Frenkel–Kontorova chain in the potential 0.3(1 − cos x) + 0.8(1 − cos 2x)

An infinite classical chain has atoms at real positions xᵢ, measured as phases of the substrate (radians in H), and H = Σ [W(xᵢ₊₁ − xᵢ) + V(xᵢ)], with W(d) = (d − a)²/2 and V(x) = 0.3(1 − cos x) + 0.8(1 − cos 2x). Bound the least energy per site, E₀, over all configurations and mean spacings, for a = 35°, 60°, 100°, 120°, 130° and 155°.

Bounds are rounded outwards (lower ones down, upper ones up). Gaps come from the printed bounds.

Give the link from x to y the energy W(y − x) + (V(x) + V(y))/2 + u(y) − u(x). For any bounded u the last two terms telescope, so the cheapest link bounds E₀ from below. The symmetry (x, y) → (−y, −x) allows an odd u, so take u = Σ bₘ sin mx, with m = 1 to n. A linear program chooses the bₘ, and interval arithmetic on a refined grid, with a bound on the curvature between its points, proves each minimum. By periodicity only |y − x − a| ≤ π matters.

For a = 35°, the trial state, from a search of periodic ones, has every x = 0°. It gives E₀ ≤ 0.18658, while states with mean steps of 51.4° and 60° lie 338% and 367% higher (such comparisons use unrounded energies, and omit rivals with periods over 7 sites, which can lie closer or slightly lower). With u = 0 a cheapest link runs from about −9° to 9°, and changes sin x by 0.31, which a chain cannot do on average. Percentages are relative to the upper bound.

n | bₘ | lower bound | gap
0 | – | 0.0866 | 54%
1 | 0.6 | 0.18654 | 0.021%

For a = 60°, the trial state has every x = 0°. It gives E₀ ≤ 0.54832, while states with mean steps of 60° and 51.4° lie 42% and 44% higher. With u = 0 a cheapest link runs from about −16° to 16°, and changes sin x by 0.55.

n | bₘ | lower bound | gap
0 | – | 0.252 | 54%
1 | 0.48 | 0.4616 | 16%
2 | 0.695, 0.172 | 0.54829 | 0.0055%

For a = 100°, the trial state takes x = 30.4°, 180°, 329.6° and repeats 360° further on, a mean step of 120°. It gives E₀ ≤ 0.82846, while states with mean steps of 102.9° and 90° lie 0.51% and 1.4% higher. With u = 0 a cheapest link runs from about −29° to 29°, and changes sin x by 0.97.

n | bₘ | lower bound | gap
0 | – | 0.682 | 18%
1 | 0.1 | 0.719 | 13%
2 | 0.24, −0.07 | 0.7888 | 4.8%
3 | −0.0019, −0.0759, 0.1294 | 0.8092 | 2.3%
5 | not listed | 0.82590 | 0.31%
8 | not listed | 0.82837 | 0.011%

For a = 120°, the trial state takes x = 30.4°, 180°, 329.6° and repeats 360° further on, a mean step of 120°. It gives E₀ ≤ 0.76754, while states with mean steps of 144° and 154.3° lie 2.6% and 4.8% higher. With u = 0 a cheapest link runs from about 15° to 161°, and changes sin x by 0.067.

n | bₘ | lower bound | gap
0 | – | 0.538 | 30%
1 | 0.05 | 0.539 | 30%
2 | 0.18, −0.23 | 0.7300 | 4.9%
3 | 0.239, −0.219, −0.046 | 0.7345 | 4.3%
5 | not listed | 0.76749 | 0.0065%

For a = 130°, the trial state takes x = 0°, 180° and repeats 360° further on, a mean step of 180°. It gives E₀ ≤ 0.68078, while states with mean steps of 154.3° and 144° lie 5.1% and 7.2% higher. With u = 0 a cheapest link runs from about 13° to 164°, and changes sin x by 0.051.

n | bₘ | lower bound | gap
0 | – | 0.466 | 32%
1 | 0.04 | 0.467 | 31%
2 | 0.134, −0.319 | 0.6544 | 3.9%
3 | 0.2249, −0.3159, −0.0625 | 0.6637 | 2.5%
5 | not listed | 0.68075 | 0.0044%

For a = 155°, the trial state takes x = 0°, 180° and repeats 360° further on, a mean step of 180°. It gives E₀ ≤ 0.39520, while states with mean steps of 154.3° and 144° lie 58% and 82% higher. With u = 0 a cheapest link runs from about 6° to 172°. A step is skipped if the linear program's unrounded optimum gains under 0.1% on the step before.

n | bₘ | lower bound | gap
0 | – | 0.3419 | 13%
1 | – | gains under 0.1% | –
2 | 0, −0.21 | 0.39511 | 0.023%

The lower bounds took 5 s.